Low levels of an attractive power law, bounded by tangent power laws

In the continuum in three dimensions, H = −∇² + V(r) (ħ = 1, mass ½), with V(r) = −1/r^(1/4). A level (n,ℓ) has n radial nodes and angular momentum ℓ. Bound (0,0), (0,1), (1,0), (0,2), (2,0), (0,4), (2,1), (1,3) and (3,0), with errors relative to each level's binding energy.

Bounds are rounded outwards (lower ones down, upper ones up). Errors and gaps come from the printed numbers.

Here V′ = 0.25/r^(5/4) is positive, and V″ = −0.3125/r^(9/4). If V is a convex function of h(r), each tangent c + a h lies below V and bounds every level from below, by min–max. Concavity gives upper bounds. Any contact radius t is valid. The tables round the best t, and give the tangent's a and c, the level in the potential a h, and the bound that results. Errors are measured from the middle of the node count's intervals, in the last table.

For h = −1/r, rV″ + 2V′ = 0.1875/r^(5/4) is positive, so V is convex in h. Then a = 0.25t^(3/4) and c = −0.75/t^(1/4). The Coulomb levels give E ≥ c − 0.25a²/N², with N = n + ℓ + 1. This is best where t³V′ = 0.25t^(7/4) equals 2N².
level | N | t | a | c | level of a h | lower | error
(0,0) | 1 | 3.3 | 0.6121 | −0.5565 | −0.0937 | −0.651 | 4.8%
(0,1) | 2 | 7.2 | 1.099 | −0.4579 | −0.0755 | −0.534 | 2.4%
(1,0) | 2 | 7.2 | 1.099 | −0.4579 | −0.0755 | −0.534 | 7.6%
(0,2) | 3 | 11.5 | 1.56122 | −0.40727 | −0.06771 | −0.4750 | 1.5%
(2,0) | 3 | 11.5 | 1.561 | −0.4073 | −0.0677 | −0.475 | 8.4%
(0,4) | 5 | 21 | 2.4525 | −0.35035 | −0.06015 | −0.4105 | 0.93%
(2,1) | 4 | 16 | 2.000 | −0.3750 | −0.0625 | −0.438 | 6.3%
(1,3) | 5 | 21 | 2.452 | −0.3504 | −0.0601 | −0.411 | 3.0%
(3,0) | 4 | 16 | 2.000 | −0.3750 | −0.0625 | −0.438 | 9.1%

For h = r², rV″ − V′ = −0.5625/r^(5/4) is negative, so V is concave in h. Then a = 0.125/t^(9/4) and c = −1.125/t^(1/4). The oscillator gives E ≤ c + M√a, with M = 4n + 2ℓ + 3. This is best where t³V′ = 0.25t^(7/4) equals 0.5M².
level | M | t | a | c | level of a h | upper | error
(0,0) | 3 | 5.2 | 0.003061 | −0.7450 | 0.1660 | −0.579 | 6.8%
(0,1) | 5 | 9.4 | 0.0008079 | −0.6425 | 0.1421 | −0.500 | 4.1%
(1,0) | 7 | 13.7 | 0.0003462 | −0.5848 | 0.1302 | −0.454 | 8.5%
(0,2) | 7 | 13.7 | 0.0003462 | −0.5848 | 0.1302 | −0.454 | 2.9%
(2,0) | 11 | 23 | 0.0001079 | −0.5137 | 0.1143 | −0.399 | 8.9%
(0,4) | 11 | 23 | 0.00010790 | −0.51371 | 0.11426 | −0.3994 | 1.8%
(2,1) | 13 | 28 | 0.00006931 | −0.4891 | 0.1082 | −0.380 | 7.8%
(1,3) | 13 | 28 | 0.00006931 | −0.4891 | 0.1082 | −0.380 | 4.8%
(3,0) | 15 | 33 | 0.00004789 | −0.4694 | 0.1038 | −0.365 | 9.1%

For h = −1/√r, rV″ + 3V′/2 = 0.0625/r^(5/4) is positive, so V is convex in h. Then a = 0.5t^(1/4) and c = −0.5/t^(1/4). By scaling, E ≥ c + ε a^(4/3), where ε is a node-count bound for −∇² − 1/√r.
level | ε | t | a | c | level of a h | lower | error
(0,0) | −0.43805 | 3.7 | 0.69346 | −0.36051 | −0.26888 | −0.6294 | 1.3%
(0,1) | −0.28662 | 7.7 | 0.83290 | −0.30016 | −0.22461 | −0.5248 | 0.68%
(1,0) | −0.26321 | 8.9 | 0.86361 | −0.28948 | −0.21647 | −0.5060 | 1.9%
(0,2) | −0.22151 | 12 | 0.930605 | −0.26864 | −0.20126 | −0.4699 | 0.46%
(2,0) | −0.19756 | 14.6 | 0.97737 | −0.25579 | −0.19162 | −0.4475 | 2.2%
(0,4) | −0.15918 | 21 | 1.07035 | −0.23357 | −0.17428 | −0.4079 | 0.29%
(2,1) | −0.16942 | 19 | 1.0439 | −0.23949 | −0.17941 | −0.4189 | 1.7%
(1,3) | −0.15424 | 22 | 1.08287 | −0.23087 | −0.17151 | −0.4024 | 0.83%
(3,0) | −0.16171 | 21 | 1.07035 | −0.23357 | −0.17705 | −0.4107 | 2.3%

For h = ln r, rV″ + V′ = −0.0625/r^(5/4) is negative, so V is concave in h. Then a = 0.25/t^(1/4) and c = −(1 + 0.25 ln(t))/t^(1/4). By scaling, E ≤ c + a[ε − ½ ln a], where ε is a node-count bound for −∇² + ln r.
level | ε | t | a | c | level of a h | upper | error
(0,0) | 1.0444 | 4.1 | 0.1756888 | −0.950650 | 0.336254 | −0.6143 | 1.1%
(0,1) | 1.6412 | 8.1 | 0.14819 | −0.90275 | 0.38468 | −0.5180 | 0.62%
(1,0) | 1.8475 | 10.3 | 0.13955 | −0.88365 | 0.39523 | −0.4884 | 1.6%
(0,2) | 2.0134 | 12.5 | 0.132957 | −0.86764 | 0.40183 | −0.4658 | 0.42%
(2,0) | 2.2897 | 17.1 | 0.12294 | −0.84079 | 0.41034 | −0.4304 | 1.7%
(0,4) | 2.4972 | 22 | 0.115434 | −0.81855 | 0.41288 | −0.4056 | 0.27%
(2,1) | 2.491 | 21 | 0.116784 | −0.82269 | 0.41630 | −0.4063 | 1.4%
(1,3) | 2.5798 | 24 | 0.11295 | −0.81076 | 0.41455 | −0.3962 | 0.73%
(3,0) | 2.5958 | 24 | 0.11295 | −0.81076 | 0.41636 | −0.3944 | 1.8%

A validated node count gives the true levels. They are shown with the gap between the best bounds above and the uncertified mean radius:
level | E between | envelope gap | ⟨r⟩
(0,0) | −0.62137 and −0.62136 | 2.4% | 4.71
(0,1) | −0.52125 and −0.52124 | 1.3% | 8.80
(1,0) | −0.49634 and −0.49633 | 3.5% | 11.8
(0,2) | −0.46777 and −0.46776 | 0.88% | 13.2
(2,0) | −0.43804 and −0.43803 | 3.9% | 19.4
(0,4) | −0.40672 and −0.40671 | 0.57% | 22.4
(2,1) | −0.41210 and −0.41209 | 3.1% | 24.3
(1,3) | −0.39911 and −0.39910 | 1.6% | 25.8
(3,0) | −0.40163 and −0.40162 | 4.1% | 27.5

Of the eight steps between these levels in order of energy, the envelopes prove (0,0) < (0,1), (0,1) < (1,0), (1,0) < (0,2), (0,2) < (2,0) and (2,0) < (2,1). Convexity in −1/r itself (Baumgartner–Grosse–Martin) puts (1,0) above (0,1), (1,3) above (0,4) and (3,0) above (2,1), in fact by 0.025, 0.0076 and 0.010. Concavity in r² puts (1,0) below (0,2) and (2,1) below (1,3), in fact by 0.029 and 0.013.